Necessary and sufficient conditions for the well 1/(1 + r⁴) to bind in two dimensions

In the continuum in two dimensions, H = −∇² − g v(r) (ħ = 1, mass ½), with v(r) = 1/(1 + r⁴). For angular momenta m = 1, 2, 3, 4, 6, 7 and 12, bound the coupling at which the first bound state appears.

Bounds and their coefficients are rounded outwards (lower bounds down, sufficient couplings up). The table of lower bounds and the errors come from the printed numbers.

With t = ln r and λ = m, a sector binds exactly when some w(t), which stands for the radial function, has ∫(w′² + λ²w²) dt < g∫q w² dt, where q = r²v. Hölder's inequality and the sharp Sobolev inequality on the line then require g^p I(p) ≥ C(2λ)^(2p−1), with I(p) = ∫q^p dt and C = p^p Γ(p)²/((p − 1)^(p−1) Γ(2p)) (Glaser–Martin–Grosse–Thirring). p = 1 is Bargmann's condition.

I(1) = ∫ r/(1 + r⁴) dr = π/4 ≈ 0.785398, so g ≥ 2.5464λ
I(5/4) = ∫ r^(3/2)/(1 + r⁴)^(5/4) dr ≈ 0.567586, so g ≥ 4.0563λ^(6/5)
I(3/2) = ∫ r²/(1 + r⁴)^(3/2) dr ≈ 0.423607, so g ≥ 4.5276λ^(4/3)
I(2) = ∫ r³/(1 + r⁴)² dr = 1/4 = 0.25, so g ≥ 4.6188λ^(3/2)
I(3) = ∫ r⁵/(1 + r⁴)³ dr = π/32 ≈ 0.0981748, so g ≥ 4.1857λ^(5/3)
I(4) = ∫ r⁷/(1 + r⁴)⁴ dr = 1/24 ≈ 0.0416667, so g ≥ 3.7978λ^(7/4)
I(6) = ∫ r¹¹/(1 + r⁴)⁶ dr = 1/120 ≈ 0.00833333, so g ≥ 3.3135λ^(11/6)
p → ∞ is Hardy's bound. q peaks at r ≈ 1.00, where dq/dr = 2r/(1 + r⁴) − 4r⁵/(1 + r⁴)² vanishes, and q ≤ 0.5 gives g ≥ 2λ².

The resulting lower bounds on g are:
m | p = 1 | 5/4 | 3/2 | 2 | 3 | 4 | 6 | ∞
1 | 2.54 | 4.05 | 4.52 | 4.618 | 4.18 | 3.79 | 3.31 | 2.00
2 | 5.09 | 9.31 | 11.4 | 13.06 | 13.28 | 12.77 | 11.8 | 8.00
3 | 7.63 | 15.1 | 19.5 | 23.9 | 26.119 | 25.97 | 24.8 | 18.0
4 | 10.1 | 21.4 | 28.7 | 36.9 | 42.18 | 42.967 | 42.07 | 32.0
6 | 15.2 | 34.8 | 49.3 | 67.8 | 82.9 | 87.3 | 88.490 | 72.0
7 | 17.8 | 41.9 | 60.6 | 85.5 | 107 | 114.4 | 117.39 | 98.0
12 | 30.5 | 80.0 | 124 | 191 | 263 | 293 | 315.3 | 288

Any trial w gives a sufficient coupling, the left side's integral over the right's. Calogero's has a kink at r = R, and the Sobolev optimizers are smooth.
m = 1: min(r/R, R/r) with R = 1 gives 2/0.34657, or 5.78. sech(ln r) gives (8/3)/0.570796, or 4.672.
m = 2: min(r/R, R/r)² with R = 1 gives 4/0.21460, or 18.7. sech²(ln r) gives (32/5)/0.474926, or 13.476.
m = 3: min(r/R, R/r)³ with R = 1 gives 6/0.15343, or 39.2. sech²(3 ln(r)/2) gives (48/5)/0.366286, or 26.210.
m = 4: min(r/R, R/r)⁴ with R = 1 gives 8/0.11873, or 67.4. sech³(4 ln(r)/3) gives (512/35)/0.340400, or 42.9747.
m = 6: min(r/R, R/r)⁶ with R = 1 gives 12/0.081269, or 147.7. sech⁵(6 ln(r)/5) gives (2048/77)/0.299948, or 88.674.
m = 7: min(r/R, R/r)⁷ with R = 1 gives 14/0.070093, or 200. sech⁵(7 ln(r)/5) gives (1024/33)/0.2642858, or 117.4120.
m = 12: min(r/R, R/r)¹² with R = 1 gives 24/0.041387, or 580. sech⁸(3 ln(r)/2) gives (786432/12155)/0.201181, or 321.603.

A validated node count gives the true thresholds, and relative errors are measured from the middle of its interval. The table has them for the better upper bound and for the best finite p above. Its last columns share out the latter's loss, unless that is negligible, between the two inequalities, in the true state (uncertified).
m | between | upper bound's error | p | its error | Hölder's share | Sobolev's
1 | 4.6514 and 4.6515 | 0.44% | 2 | 0.72% | 63% | 37%
2 | 13.3972 and 13.3973 | 0.59% | 3 | 0.88% | 60% | 40%
3 | 26.1771 and 26.1772 | 0.13% | 3 | 0.22% | 65% | 35%
4 | 42.97356 and 42.97357 | 0.0026% | 4 | 0.015% | – | –
6 | 88.5905 and 88.5906 | 0.094% | 6 | 0.11% | 56% | 44%
7 | 117.40572 and 117.40573 | 0.0053% | 6 | 0.013% | – | –
12 | 321.5099 and 321.5100 | 0.029% | 6 | 1.9% | 55% | 45%